The ground-state spin of Mn₈ as a triple cubane

Sites 1, 4, 5, 8 are Mn⁴⁺ (s = 3/2); sites 2, 3, 6, 7 are Mn³⁺ (s = 2). H = Σ J Sᵢ·Sⱼ over 16 bonds (model values, cm⁻¹):
J = 30 on 2–4, 3–5, 4–5, 4–6, 5–7
J = 20 on 1–2, 1–3, 3–4, 5–6, 6–8, 7–8
J = 10 on 1–4, 5–8
J = 4 on 2–3, 3–6, 6–7
Without diagonalizing, which total spin from 0 to 14 has the least energy E(S)? M is the total Sᶻ.

Bounds are rounded outwards (lower ones down, upper ones up). Differences and the percentage come from the printed bounds.

Lieb–Mattis fails on the loop 1–2–3–1, with its 3 antiferromagnetic bonds. A best collinear state turns 2, 3, 6, 7 down and frustrates 1–4, 2–3, 3–6, 4–5, 5–8, 6–7, for an energy −880.5 + 2×160.5 = −559.5 and |M| = 2.

S(A) sums the spins on the sites A, and a ⊗ b → c gives the sizes of two spins and of their sum. In a coupled state Sᵢ acts as gᵢS(A) (projection theorem), with g = 1 at first. Joining A to B adds the energy K times the product S(A)·S(B), where K = Σ J gᵢgⱼ over the bonds between them:
  Align S(2,3) to 4: g = 1/2, inner bonds 4×4 = 16.
  Align S(5,8) to 3: g = 1/2, inner bonds 10×2.25 = 22.5.
  S₁ with S(2,3), 3/2 ⊗ 4 → 5/2: product (8.75 − 3.75 − 20)/2 = −7.5, K = 2×20×(1/2) = 20, energy −150; g scales by (3.75 − 7.5)/8.75 = −3/7 and 10/7.
  S(1,2,3) with S₆, 5/2 ⊗ 2 → 9/2: product (24.75 − 8.75 − 6)/2 = 5, K = 4×(5/7) = 20/7, energy 100/7; g scales by (8.75 + 5)/24.75 = 5/9 and 4/9.
  S(1,2,3,6) with S₄, 9/2 ⊗ 3/2 → 3: product (12 − 24.75 − 3.75)/2 = −8.25, K = 10×(−5/21) + 30×(25/63) + 20×(25/63) + 30×(4/9) = 1940/63, energy −5335/21; g scales by (24.75 − 8.25)/12 = 11/8 and −3/8.
  S(1,2,3,4,6) with S₇, 3 ⊗ 2 → 5: product (30 − 12 − 6)/2 = 6, K = 4×(11/18) = 22/9, energy 44/3; g scales by (12 + 6)/30 = 3/5 and 2/5.
  S(1,2,3,4,6,7) with S(5,8), 5 ⊗ 3 → 2: product (6 − 30 − 12)/2 = −18, K = 30×(55/168)×(1/2) + 30×(−9/40)×(1/2) + 2×20×(11/30)×(1/2) + 30×(2/5)×(1/2) + 20×(2/5)×(1/2) = 1585/84, energy −4755/14.
So min E ≤ 16 + 22.5 − 150 + 100/7 − 5335/21 + 44/3 − 4755/14 = −14201/21, with S = 2. A matrix-product state certifies E(2) ≤ −701.07. Any sector with a lower bound above that is out.

Split H − 79M into solvable pieces, whose minima add up to a lower bound. M′ is a piece's own M:
  9 S₁·S₂ − 22.5M′ is least at 3/2 ⊗ 2 → 3/2: 9×(−3) − 22.5×(3/2) = −60.75; likewise S₇·S₈
  16 S₁·S₃ − 30M′ is least at 3/2 ⊗ 2 → 3/2: 16×(−3) − 30×(3/2) = −93; likewise S₆·S₈
  7 S₂·S₄ − 10.5M′ is least at 2 ⊗ 3/2 → 1/2: 7×(−4.5) − 10.5×(1/2) = −36.75; likewise S₅·S₇
  13 S₄·S(2,6) − 19.5M′ is least at 3/2 ⊗ 4 → 5/2: 13×(−7.5) − 19.5×(5/2) = −146.25; likewise S₅·S(3,7)
  0.5 S(1,2,3)² − 3.5M′ is least at spin 5/2: 0.5×8.75 − 3.5×(5/2) = −4.375; likewise S(6,7,8)²
  3.5 S(1,2,4)² − 14M′ is least at spin 1: 3.5×2 − 14×1 = −7; likewise S(5,7,8)²
  6.5 S(3,4,5)² − 9M′ is least at spin 0: 6.5×0 − 9×0 = 0; likewise S(4,5,6)²
  1.5 S(1,2,3,4)² − 9M′ is least at spin 2: 1.5×6 − 9×2 = −9; likewise S(5,6,7,8)²
  2 S(3,4,5,6)² − 8M′ is least at spin 1: 2×2 − 8×1 = −4
Bonds in several pieces get their full J: 9 + 7 + 3 + 1 = 20 on 1–2; 16 + 3 + 1 = 20 on 1–3; 7 + 3 = 10 on 1–4; 3 + 1 = 4 on 2–3; 13 + 2×7 + 3 = 30 on 2–4; 13 + 4 + 3 = 20 on 3–4; 2×13 + 4 = 30 on 3–5, 4–5 (and bonds equivalent by symmetry). The pieces' fields total 30 + 22.5 + 14 + 9 + 3.5 = 79 on 1, 8; 22.5 + 19.5 + 14 + 10.5 + 9 + 3.5 = 79 on 2, 7; 30 + 19.5 + 2×9 + 8 + 3.5 = 79 on 3, 6; 19.5 + 14 + 10.5 + 3×9 + 8 = 79 on 4, 5. Subtract the squares' s(s+1) terms, 383.25. The sum is −2×60.75 − 2×93 − 2×36.75 − 2×146.25 − 2×4.375 − 2×7 − 2×9 − 4 − 383.25 = −1101.5, so at M = S, E(S) ≥ −1101.5 + 79S. That reaches −701.07 at S ≈ 5.07, and excludes S ≥ 6.

A moment bound minimizes ⟨H⟩ requiring only ⟨O†O⟩ ≥ 0 for spin polynomials O of a given degree (at degree 3, scalars and vectors on connected sites), and that S² acts as S(S+1) in the moments used. Optimality adds two facts about a sector's lowest state: ⟨[H, Sᵢ·Sⱼ×Sₖ]⟩ = 0, and ⟨[O, [H, O]]⟩ ≥ 0 for O = Σ c Sᵢ·Sⱼ. Certified bounds on E(S) (costs are for S = 2), with a dash where one wasn't run:
S | multiplets | degree 1 (16 moments, <0.1 s) ≥ | degree 2 (230, 0.1 s) ≥ | + optimality (230, 0.3 s) ≥ | + degree 3 (1465, 4 s) ≥ | trial ≤
0 | 600 | −792.25 | −639.19 | – | – | –
1 | 1684 | −856.88 | −675.06 | −673.99 | −668.59 | −668.01
2 | 2456 | −869.62 | −704.55 | −703.94 | −701.19 | −701.07
3 | 2810 | −834.08 | −669.81 | −668.34 | −663.68 | −662.62
4 | 2750 | −786.65 | −621.22 | – | – | –
5 | 2375 | −727.30 | −560.30 | – | – | –
The spins not listed are already excluded.

Degree 1 removes none; degree 2 removes S = 0, 1, 3, 4 and 5. E(2) is enclosed to 0.12 cm⁻¹ (0.017% of 701.07). So the ground state has S = 2, as the collinear state suggests. The lowest level of another spin lies between −668.59 + 701.07 = 32.48 and −668.01 + 701.19 = 33.18 cm⁻¹ higher.

Uncertified mean ⟨Sᶻᵢ⟩ at M = S = 2 in the last relaxation (trial state in brackets): −0.94 (−0.94) on {1,8}, 1.40 (1.40) on {2,7}, 1.43 (1.44) on {3,6}, −0.90 (−0.90) on {4,5}. Over all sites they add up to M, apart from rounding.